Two qubits with YY coupling, and one mode with transverse coupling

With Pauli matrices X, Y, Z and an untruncated oscillator a, in units of a's quantum,
H = 0.5(Z₁ + Z₂) + Y₁Y₂ + a†a + 0.6(X₁ + X₂)(a + a†).
Bound the ground energy E from below, by sums of squares and by constraints on the ground state's moments.

Bounds are rounded outwards (lower ones down, upper ones up). Gaps and percentages come from the printed numbers, unless stated otherwise.

H is real and commutes with Z₁Z₂(−1)^(a†a) and the relabelling (2 → 1, 1 → 2). A Ritz state with up to 12 quanta gives E ≤ −1.95614962, which is S ≈ 0.542 below the uncoupled level at −1.414. Dropping the square A†A with A = 0.6(X₁ + X₂) + a leaves −0.72 + 0.5(Z₁ + Z₂) − 0.72X₁X₂ + Y₁Y₂, so E ≥ −2.7096, a gap of 1.4 S.

Any other squares A†A may be dropped too, if what remains acts on the qubits alone. Letting A combine a, a† and qubit operators of the same symmetry gives −2.0837, closing 83% of that gap. Further terms in A, the best pair first, with the runners-up in brackets:
Z₁Z₂a and Z₁Z₂a†: −1.9956, 95% closed (in their place, the pair with Y₁Y₂a would reach about −1.9994 and that with X₁X₂a −2.0531).
X₁X₂a and X₁X₂a†: −1.9858, 96% closed (in their place, the pair with Y₁Y₂a would reach about −1.9858 and that with (Z₁a + Z₂a) −1.9879).

Pruned and rounded, such a certificate is H = R + Σ Qᵢⱼvᵢ†vⱼ, with Q positive semidefinite and given by its lower triangle:
v = (X₁ + X₂, X₁Z₂ + Z₁X₂, i(Y₁Z₂ + Z₁Y₂), a, a†, Z₁Z₂a, Z₁Z₂a†),
Q = [0.15; −0.031, 0.033; 0.145, −0.07, 0.284; 0.165, 0.034, −0.006, 0.417; 0.026, −0.034, 0.073, −0.051, 0.039; 0.12, −0.045, 0.315, −0.049, 0.049, 0.476; 0.041, −0.045, 0.094, −0.049, 0.049, 0.051, 0.068].
Expanding reproduces H's terms with oscillators, here up to adjoints and relabelling:
X₁a: 0.165 + 0.026 + 0.315 + 0.094 = 0.6
a†a: 0.417 + 0.039 + 0.476 + 0.068 = 1
iY₁a: 0.045 − 0.045 = 0
X₁Z₂a: 0.034 − 0.034 = 0
iY₁Z₂a: −0.12 + 0.041 + 0.006 + 0.073 = 0
a²: −0.051 + 0.051 = 0
Z₁Z₂a²: −0.049 + 0.049 = 0
Z₁Z₂a†a: −2·0.049 + 2·0.049 = 0
What remains is R = −1.041 + 0.422(Z₁ + Z₂) − 0.868X₁X₂ + 0.354Y₁Y₂ + 0.482Z₁Z₂, whose lowest eigenvalue gives E ≥ −2.045. This short version closes 88% of the first gap.

Allowing every A that is linear in the oscillator is the same as minimizing ⟨H⟩ over moments of degree 2 with all ⟨A†A⟩ ≥ 0, and gives −1.9858. An eigenstate also has ⟨[H, O]⟩ = 0, which that optimum violates. Of the most violated cases, these four gain most, with shares from unrounded bounds:
[H, X₁Z₂a] = −0.6Z₂ − 0.6iX₁Y₂ − X₁Z₂a + iY₁Z₂a − 1.2i(X₁Y₂a² + X₁Y₂a†a) has the mean −0.16. Imposed alone, it closes 55% of what is left.
[H, X₁X₂a²] = −1.2(X₁a + X₂a) − 2X₁X₂a² + i(X₁Y₂a² + Y₁X₂a²) has the mean 0.22. Imposed alone, it closes 27% of what is left.
[H, X₁a] = −0.6 − 0.6X₁X₂ − X₁a + iY₁a − 2iZ₁Y₂a has the mean 0.086. Imposed alone, it closes 21% of what is left.
[H, iY₁a] = −0.6Z₁ − 0.6iY₁X₂ + X₁a − iY₁a − 1.2(Z₁a² + Z₁a†a) has the mean 0.16. Imposed alone, it closes 18% of what is left.
A ground state has ⟨O†[H, O]⟩ ≥ 0 as well, since O cannot lower its energy. One case limits the fourth moment:
O = a²: ⟨1.2(X₁a†²a + X₂a†²a) + 2a†²a²⟩ ≤ 0.

In the table O runs over the products whose commutator fits the degree, and ⟨Oᵢ†[H, Oⱼ]⟩ is a positive matrix.
constraints | moments | lower bound | gap/S | time
degree 2: squares | 19 | −1.9858 | 0.055 | 10 ms
and [H, O] | 19 | −1.9600 | 0.0071 | 20 ms
and O†[H, O] | 19 | −1.9579 | 0.0032 | 40 ms
degree 4: squares alone | 44 | −1.9858 | 0.055 | 40 ms
and O†[H, O] for O = a² | 44 | −1.9589 | 0.0051 | 30 ms
and [H, O] | 44 | −1.95660 | 8.3e-4 | 30 ms
and O†[H, O] | 44 | −1.95614976* | 2.6e-7 | 0.1 s
*Proved, but the solver was too inaccurate to tell whether these constraints give more.
Squares of degree 4 alone gain nothing, as their quartic terms cannot cancel. The solver's residuals are bounded with the ground state's ‖aᵏψ‖ ≤ 1.2ᵏ, which follows from taking those powers for O. Maximizing ⟨H⟩ under the last row's constraints gives E ≤ −1.9561495 with no trial state.

With ⟨H⟩ held below the Ritz bound, the sixth row encloses these moments of the equal mixture of ground states:
moment | first row's optimum (uncertified) | proved
⟨Z₁⟩ | −0.417 | [−0.459, −0.455]
⟨Y₁Y₂⟩ | −0.474 | [−0.481, −0.477]
⟨X₁a⟩ | −0.771 | [−0.684, −0.675]
⟨a²⟩ | 0.925 | [0.811, 0.820]
⟨a†a⟩ | 0.755 | [0.60, 0.62]